A wire network of eight cells at flux 1/3 per square

· 1 1 2 3 4
5 6 7 · · ·
8 · · · · ·

Equal digits mark the unit squares of one cell, and thin wires follow the cells' outlines. With f = 1/3 flux quanta per square, bound the lowest eigenvalue λ of (−i d/ds − a)², where a is the vector potential along a wire and junctions are Kirchhoff. In a superconductor, λ sets the Little–Parks shift of Tc.

Bounds are rounded outwards (lower ones down, upper ones up). Percentages come from the printed bounds.

From the picture's lower left corner, the junctions are at A(3, 3), B(4, 3), C(5, 3), D(1, 2), E(2, 2), F(3, 2), G(4, 2), H(5, 2), I(0, 1), J(1, 1), K(2, 1). A ring of length P whose flux is δ from an integer costs at least (2πδ/P)². Share out each wire's kinetic energy among rings:

cells enclosed | wires | P | flux | level | share | share×level ≥
1 | AD AF DE EF | 6 | 2/3 | π²/81 | 2/3 | 0.0812
2 | AB AF BG FG | 4 | 1/3 | π²/36 | 1/3 | 0.0913
3 | BC BG CH GH | 4 | 1/3 | π²/36 | 1/3 | 0.0913
4 | CH CH′ | 4 | 1/3 | π²/36 | 1/2 | 0.1370
5 | DI DJ IJ | 4 | 1/3 | π²/36 | 1/3 | 0.0913
6 | DE DJ EK JK | 4 | 1/3 | π²/36 | 1/3 | 0.0913
7 | EF EK FK | 4 | 1/3 | π²/36 | 1/3 | 0.0913
8 | IJ IJ′ | 4 | 1/3 | π²/36 | 1/2 | 0.1370
1, 2, 6, 7 | AB AD BG DJ FG FK JK | 10 | 5/3 | π²/225 | 1/6 | 0.0073
1, 2, 3, 5, 6, 7 | AB AD BC CH DI FG FK GH IJ JK | 14 | 7/3 | π²/441 | 1/6 | 0.0037

No wire's shares may exceed 1 in all, and each wire collects share×level from every ring through it. The phase θ is for later.

wire | cells beside it | ℓ | θ = 2πf∫x dy | share used | cost per probability
AB | 2 | 1 | 0 | 2/3 | 0.0913 + 0.0073 + 0.0037 = 0.1023
AD | 1 | 3 | −2π/3 | 1 | 0.0812 + 0.0073 + 0.0037 = 0.0922
AF | 1, 2 | 1 | −2π | 1 | 0.0812 + 0.0913 = 0.1725
BC | 3 | 1 | 0 | 1/2 | 0.0913 + 0.0037 = 0.0950
BG | 2, 3 | 1 | −8π/3 | 5/6 | 0.0913 + 0.0913 + 0.0073 = 0.1899
CH | 3, 4 | 1 | −10π/3 | 1 | 0.0913 + 0.1370 + 0.0037 = 0.2320
CH′ | 4 | 3 | −4π | 1/2 | 0.1370
DE | 1, 6 | 1 | 0 | 1 | 0.0812 + 0.0913 = 0.1725
DI | 5 | 2 | 0 | 1/2 | 0.0913 + 0.0037 = 0.0950
DJ | 5, 6 | 1 | −2π/3 | 5/6 | 0.0913 + 0.0913 + 0.0073 = 0.1899
EF | 1, 7 | 1 | 0 | 1 | 0.0812 + 0.0913 = 0.1725
EK | 6, 7 | 1 | −4π/3 | 2/3 | 0.0913 + 0.0913 = 0.1826
FG | 2 | 1 | 0 | 2/3 | 0.0913 + 0.0073 + 0.0037 = 0.1023
FK | 7 | 2 | −2π | 2/3 | 0.0913 + 0.0073 + 0.0037 = 0.1023
GH | 3 | 1 | 0 | 1/2 | 0.0913 + 0.0037 = 0.0950
IJ | 5, 8 | 1 | 0 | 1 | 0.0913 + 0.1370 + 0.0037 = 0.2320
IJ′ | 8 | 3 | 2π/3 | 1/2 | 0.1370
JK | 6 | 1 | 0 | 2/3 | 0.0913 + 0.0073 + 0.0037 = 0.1023

The cheapest wire bounds the whole, so λ ≥ 0.0922, set by AD. From above, London's trial state has constant modulus. If its phase winds (1, 0, 0, 0, 1, 0, 0, 0) times around the cells, its loop currents 2πj obey Kirchhoff's equations, with lengths as resistances and winding − flux as the source:

6j₁ − j₂ − j₆ − j₇ = 1 − 2/3
−j₁ + 4j₂ − j₃ = −1/3
−j₂ + 4j₃ − j₄ = −1/3
−j₃ + 4j₄ = −1/3
4j₅ − j₆ − j₈ = 1 − 1/3
−j₁ − j₅ + 4j₆ − j₇ = −1/3
−j₁ − j₆ + 4j₇ = −1/3
−j₅ + 4j₈ = −1/3

Thus j ≈ (0.00740, −0.11707, −0.14233, −0.11892, 0.13627, −0.07230, −0.09956, −0.04926), and Σj×(right side) ≈ 0.2931. Times 4π², over the total length 26, this gives λ ≤ 0.4451. The windings (1, 0, 1, 0, 1, 0, 0, 0) give the next-lowest value, 0.4483.

Solving on each wire gives an exact count. The levels below k² number Σ⌊kℓ/π⌋ plus the negative pivots of the Hermitian matrix with diagonal Σ cot kℓ and off-diagonals −Σexp(iθ)/sin kℓ.

Here every kℓ is below π, so only the pivots count.

k | pivots, A to K | count
0.5706 | 2.97, 3.52, 2.00, 2.92, 3.50, 2.35, 1.82, 1.13, 1.09, 1.80, 0.0059 | 0
0.5707 | 2.97, 3.52, 2.00, 2.92, 3.50, 2.35, 1.82, 1.13, 1.08, 1.79, −0.0029 | 1

The count gives 0.32558 ≤ λ ≤ 0.32570. The rings reach 28% of that upper bound, and London's exceeds it by 37%.

The three methods at this and other fields:

flux f | rings' bound, best shares | λ | London's bound | windings
1/16 | 0.0161 | 0.0280 to 0.0281 | 0.0284 | (0, 0, 0, 0, 0, 0, 0, 0)
1/8 | 0.0588 | 0.106 to 0.107 | 0.114 | (0, 0, 0, 0, 0, 0, 0, 0)
3/16 | 0.101 | 0.180 to 0.181 | 0.198 | (1, 0, 0, 0, 0, 0, 0, 0)
1/4 | 0.145 | 0.258 to 0.259 | 0.277 | (1, 0, 0, 0, 0, 0, 0, 0)
1/3 | 0.0978 | 0.32558 to 0.32570 | 0.446 | (1, 0, 0, 0, 1, 0, 0, 0)
3/8 | 0.128 | 0.326 to 0.327 | 0.458 | (1, 0, 1, 0, 1, 0, 0, 0)
1/2 | 0.154 | 0.324 to 0.325 | 0.499 | (1, 0, 1, 0, 1, 0, 1, 0)